Quantum free energy of a double well coupled linearly to an oscillator at T = 1

With ħ and Boltzmann's constant 1, H = (p_x² + p_y²)/2 + V on the whole plane, and V = −x² + (9/2)(−(1/4)x + y)² + x⁴. Bound F = −T ln Z, where Z = tr e^(−H/T).

Bounds are rounded outwards (lower ones down, upper ones up), and the gaps between them come from the printed numbers, unless stated otherwise.

Expanded, V = x⁴ − (23/32)x² − (9/4)xy + (9/2)y².

Take a Gaussian state centred at 0 with covariances [2/5, 1/15; 1/15, 1/5] in position and [13/10, −1/10; −1/10, 8/5] in momentum. By Wick, ⟨x⁴⟩ = 12/25, ⟨x²⟩ = 2/5, ⟨xy⟩ = 1/15 and ⟨y²⟩ = 1/5, so ⟨H⟩ = 29/20 + 12/25 − 23/80 − 3/20 + 9/10 = 957/400. The covariances' product has eigenvalues (n + ½)² = (62 − 5√13)/150, (62 + 5√13)/150, and those Bose occupations give the entropy S = Σ[(n + 1)ln(n + 1) − n ln n] ≈ 0.7675. Any state has ⟨H⟩ − TS ≥ F (Gibbs–Bogoliubov), so F ≤ 1.6250.

Oscillator states |n,m⟩ of frequencies 5/3 and 3 have ⟨H⟩ ≈ 0.54n² + 0.942083n + 3m + 1.97104, whose lowest values are 1.971, 3.453, 4.971, 6.015, 6.453, 7.971. By Peierls's inequality their Boltzmann factors sum to at most Z, so all those with n, m ≤ 17 together give F ≤ 1.7008.

From below, V = (141/160)x² − (9/4)xy + (9/2)y² − 16/25 + P with P = (x² − 4/5)² ≥ 0. Dropping P lowers every level, and leaves a harmonic well with floor −16/25, Hessian [141/80, −9/4; −9/4, 9] and ω² = 1.120047, 9.642453. The floor plus Σ T ln(2 sinh(ω/2T)), about −0.640000 + 0.102926 + 1.506766, gives F ≥ 0.9696.

Golden–Thompson, tr e^(A+B) ≤ tr e^A e^B, puts F above its classical value: Z ≤ (T/2π) ∫e^(−V/T). The first factor is 0.15915, and interval arithmetic puts the integral at most 2.3075, so F ≥ 1.0017.

Jensen's inequality for paths about their centroid (Feynman–Hibbs) smears V with variance 1/(12T) = 1/12 into x⁴ − (7/32)x² − (9/4)xy + (9/2)y² + 43/128. The same formula then bounds Z from below, with an integral of at least 1.30594, so F ≤ 1.5710.

Another split, picked for its gap in a larger basis, is V = (169/32)x² − (9/4)xy + (9/2)y² − 9 + P with P = (x² − 3)². Now keep P, and let Π project on the harmonic well's states of few quanta. The levels of ΠHΠ bound F from above. Replacing P by the smaller PΠ(ΠPΠ)⁻¹ΠP (Bazley–Fox) bounds it from below, and changes only finitely many harmonic levels, so the rest sum exactly. Gaps are relative to the estimated mean energy above V's minimum, Δ ≈ 2.65.
quanta | states | F ≥ | F ≤ | gap/Δ | time
1 | 3 | −1.212 | 2.000 | 121% | <0.01 s
2 | 6 | 0.725 | 1.704 | 37% | <0.01 s
4 | 15 | 1.518 | 1.542 | 0.91% | <0.01 s
6 | 28 | 1.5292 | 1.5303 | 0.042% | 0.01 s
8 | 45 | 1.52938 | 1.52956 | 0.0068% | 0.02 s
12 | 91 | 1.5294063 | 1.5294082 | 7.2×10⁻⁵% | 0.04 s
16 | 153 | 1.5294065 | 1.5294067 | 7.5×10⁻⁶% | 0.08 s
With 15 states the first levels lie in [1.8700, 1.8704], [3.07, 3.13], [4.95, 5.01], [4.98, 5.02], [6.26, 6.32], [6.60, 8.03]. With the first split, 45 states would leave an unrounded gap of 0.53% of Δ. That split's harmonic bound beats the first row's lower bound.

These are the bounds on F over a range of temperatures, with each simple method's parameters chosen anew.
T | harmonic: F ≥ | classical: F ≥ | 153 states | Gaussian: F ≤ | Peierls: F ≤ | Hibbs: F ≤
2 | −0.646 | −0.137 | [0.173, 0.174] | 0.351 | 0.421 | 0.182
1 | 0.969 | 1.001 | [1.529, 1.530] | 1.625 | 1.701 | 1.571
1/2 | 1.393 | 0.988 | [1.826, 1.827] | 1.877 | 1.948 | 2.032
1/4 | 1.489 | 0.690 | [1.868, 1.869] | 1.908 | 1.969 | 2.677